Lowest level of a polyomino of 16 squares with free and hard walls

· · · · A · ·
B C D E F · ·
G H I J K L M
N · · · O P ·

In the union of these 16 unit squares, a particle has the energy ∫|∇ψ|² + ∮αψ², so that ∂ψ/∂n + αψ = 0 on the boundary. Here α = ∞ (hard, ψ = 0) along the bottom of N and the bottom of M; and α = 0 (free, or Neumann) on every other wall. Bound the lowest eigenvalue λ, in the continuum. Where is the coarse lower bound's slack?

Bounds are rounded outwards (lower ones down, upper ones up). Gaps come from the printed bounds.

Along a straight run of squares, the energy per unit probability is at least the lowest level of an interval with the same length and end coefficients.

direction | runs | length | α at the ends | level ≥
along x | A, N | 1 | 0, 0 | 0
along x | BCDEF | 5 | 0, 0 | 0
along x | GHIJKLM | 7 | 0, 0 | 0
along x | OP | 2 | 0, 0 | 0
along y | AFKO | 4 | 0, 0 | 0
along y | BGN | 3 | 0, ∞ | 0.2741
along y | CH, DI, EJ, LP | 2 | 0, 0 | 0
along y | M | 1 | 0, ∞ | 2.4674

No square's two runs are cheaper than A's, so slicing gives only λ ≥ 0.

From above, try a piecewise bilinear ψ with these corner values:

 ·  ·  ·  · 16 16  ·  ·
15 15 15 15 15 15  ·  ·
13 14 15 15 14 10  4  1
 8 10 15 15 12  8  0  0
 0  0  ·  ·  9  7  6  ·

Summed over A to P, ∫|∇ψ|² = (6 + 16 + 4 + 0 + 4 + 94 + 136 + 94 + 0 + 34 + 120 + 352 + 60 + 496 + 82 + 208)/6 = 853/3 and ∫ψ² = (8652 + 7318 + 7834 + 8100 + 7834 + 6604 + 4624 + 6604 + 8100 + 7072 + 4416 + 1264 + 84 + 976 + 2956 + 1084)/36 = 41761/18. So λ ≤ 5118/41761 ≤ 0.1226.

Hersch's method gives each shared edge its own number p, and adds p∫ψ² over that edge to the energy on one side and −p∫ψ² on the other, which changes nothing in total. Each square then separates into intervals with these Robin coefficients at their ends (α at walls), and λ is at least the lowest square's level. The table gives each interval's two coefficients and its ground state, with rounded constants and coordinates measured within the square, and adds up the exact levels, each rounded down.

square | x ends: ground state | y ends: ground state | level ≥
A | (0, 0): 1 | (0.08, 0): cos(0.279(1−y)) | 0.0779
B | (0, −0.1): cosh(0.322x) | (0.19, 0): cos(0.423(1−y)) | −0.1035 + 0.1785 = 0.0750
C | (0.1, −0.1): exp(0.1x) | (0.09, 0): cos(0.296(1−y)) | −0.0100 + 0.0873 = 0.0773
D | (0.1, −0.03): cos(0.256x − 0.37) | (0.01, 0): cos(0.0998(1−y)) | 0.0654 + 0.0099 = 0.0753
E | (0.03, 0): cos(0.172(1−x)) | (0.05, 0): cos(0.222(1−y)) | 0.0297 + 0.0491 = 0.0788
F | (0, 0): 1 | (0.18, −0.08): cos(0.288y − 0.56) | 0.0828
G | (0, −0.35): cosh(0.628x) | (0.97, −0.19): cos(0.685y − 0.96) | −0.3950 + 0.4696 = 0.0746
H | (0.35, −0.12): cos(0.418x − 0.70) | (0, −0.09): cosh(0.305y) | 0.1744 − 0.0928 = 0.0816
I | (0.12, −0.02): cos(0.307x − 0.37) | (0, −0.01): cosh(0.100y) | 0.0944 − 0.0101 = 0.0843
J | (0.02, 0.11): cos(0.356x − 0.056) | (0, −0.05): cosh(0.225y) | 0.1266 − 0.0509 = 0.0757
K | (−0.11, 0.36): cos(0.440x + 0.24) | (0.08, −0.18): cosh(0.344y + 0.24) | 0.1940 − 0.1184 = 0.0756
L | (−0.36, 1.41): sin(0.632(1−x) + 0.42) | (−0.29, 0): cosh(0.566(1−y)) | 0.3989 − 0.3204 = 0.0785
M | (−1.41, 0): cosh(1.54(1−x)) | (∞, 0): sin(πy/2) | −2.3857 + 2.4674 = 0.0817
N | (0, 0): 1 | (∞, −0.97): sin(0.299y) | 0.0894
O | (0, 0.17): cos(0.401x) | (0, −0.08): cosh(0.287y) | 0.1607 − 0.0822 = 0.0785
P | (−0.17, 0): cosh(0.424(1−x)) | (0, 0.29): cos(0.514y) | −0.1801 + 0.2640 = 0.0839

Hence λ ≥ 0.0746, set by G. Subdividing tightens this. Each row below uses the optimal p on its grid for the lower bound, and Rayleigh–Ritz with piecewise biquadratic functions for the upper one. Graded parts grow as 1:3:5:… from both ends.

parts per side | numbers p | functions | lower | upper | gap/upper | time
1 | 20 | 83 | 0.0788 | 0.1063 | 26% | 10 ms
2 equal | 104 | 295 | 0.0860 | 0.1030 | 17% | 20 ms
4 graded | 464 | 1103 | 0.0925 | 0.0999 | 7.4% | 50 ms
8 graded | 1952 | 4255 | 0.0956 | 0.0987 | 3.1% | 0.2 s
16 graded | 8000 | 16703 | 0.0969 | 0.0983 | 1.4% | 0.7 s

With undivided squares, the best p makes all 16 levels equal, and their Lagrange multipliers act as probabilities. On the best trial state the 16 inequalities have a total slack of 0.0983 − 0.0788 ≈ 0.020. The shares, uncertified, are:

square | multiplier | trial probability | slack
A | 10.8% | 10.7% | 0.1%
E | 9.2% | 9.5% | 1.2%
D | 8.6% | 9.5% | 0.4%
I | 8.4% | 9.0% | 0.5%
F | 9.2% | 8.8% | 4.9%
J | 8.7% | 8.6% | 2.6%
C | 7.3% | 8.3% | 0.3%
H | 6.4% | 7.1% | 5.6%
B | 6.2% | 7.1% | 0.1%
K | 6.8% | 6.0% | 2.7%
O | 5.7% | 4.7% | 3.2%
G | 3.9% | 4.6% | 4.0%
P | 4.6% | 2.7% | 34.9%
L | 3.1% | 2.3% | 27.5%
N | 0.7% | 0.9% | 1.6%
M | 0.4% | 0.2% | 10.4%